Effective mass along ∇x from the ground state's density, in a body-centred tetragonal lattice with space group I4₁/amd

In the infinite continuum, H = −∇² + (∇²√ρ)/√ρ has ground state √ρ, where

ρ = 1 + 0.6 C₁
C₁ = cos x cos z − sin y sin z

The coordinates are the phases of the reciprocal basis vectors, in which ∇² = ∂x² + ∂y² + 0.25∂z². For small k along ∇x the lowest band is φ|k|². Bound φ = m/m*, which is also a mean-field condensate's superfluid fraction at this density.

Bounds are rounded outwards (lower ones down, upper ones up). Percentages come from the printed numbers.

For periodic u, the state √ρ exp(iκ(x + u)) has energy κ²J, where J = ⟨ρ|∇(x + u)|²⟩ is a mean over the cell. The best u is exact to order κ², so φ = min J. Subdividing the cell proves 0.15 ≤ ρ ≤ 1.85, so φ ≥ 0.15. By Cauchy–Schwarz, any conserved current also gives a lower bound. A uniform one gives φ ≥ 1/⟨1/ρ⟩ ≥ 0.77, and straight streamlines (Leggett) the mean of each line's harmonic mean, φ ≥ 0.89. At fixed x, ρ averages to 1, so no u(x) improves on φ ≤ 1.

Any u has a residual r = ∇·ρ∇(x + u), and correcting it would lower J by exactly ⟨r (−∇·ρ∇)⁻¹ r⟩. Replacing ρ there by its extremes puts the minimum between J − R/0.15 and J − R/1.85, where R = ⟨r (−∇²)⁻¹ r⟩. These four waves are needed, with −∇²f = tf:

wave | t | mean square
f₁ = sin x cos z | 1.25 | 1/4
f₂ = sin x sin y sin 2z | 3 | 1/8
f₃ = sin 2x | 4 | 1/2
f₄ = sin 2x cos 2z | 5 | 1/4

∇x·∇C₁ = −f₁. So u = 0 has r = −0.6 f₁ and R = 0.6²×(1/4)/1.25 ≈ 0.07200, giving 0.520 ≤ φ ≤ 0.962, which gains nothing from below. Next vary u in f₁.

−∇·(C₁∇f₁) = −(3/4) f₂ + (1/2) f₃ + (5/8) f₄

With coefficient c₁, J = 1 + 0.3 c₁ + 0.3125 c₁². Near its minimum, u = −0.48 f₁ has J ≈ 0.9280 and
r = −0.216 f₂ + 0.144 f₃ + 0.18 f₄.
Then R ≈ 0.00616 (42% from f₃, 32% from f₂ and the rest from f₄), so 0.886 ≤ φ ≤ 0.925. The best u has the symmetry of ∇x·∇ρ, and all such waves up to a cutoff give:

symmetrized waves in u | J ≤ | φ ≥ | φ ≤ | width/(1 − φ) | time
1 with t ≤ 1.25 | 0.929 | 0.886 | 0.925 | 49% | 1 ms
3 with t ≤ 3.25 | 0.926 | 0.895 | 0.924 | 36% | 0.8 ms
7 with t ≤ 5.25 | 0.9211 | 0.9163 | 0.9207 | 5.5% | 1 ms
18 with t ≤ 11 | 0.92019 | 0.91952 | 0.92014 | 0.78% | 0.9 ms
42 with t ≤ 19 | 0.92007 | 0.91992 | 0.92005 | 0.16% | 1 ms
93 with t ≤ 31.25 | 0.9200313 | 0.9200228 | 0.9200306 | 0.0098% | 3 ms
208 with t ≤ 54 | 0.92002918 | 0.92002886 | 0.92002916 | 0.00038% | 5 ms

So 1.08692207 ≤ m*/m ≤ 1.08692243. Second order in ρ − 1 gives 1 − 0.07200, which is provably too high, by about 10% of 1 − φ. Along ∇z, φ lies in [0.9605, 0.9606], so that direction is lighter.

Changing the modulation gives:

ρ | second order | certified φ
1 + 0.3 C₁ | 0.9820 | [0.9815, 0.9816]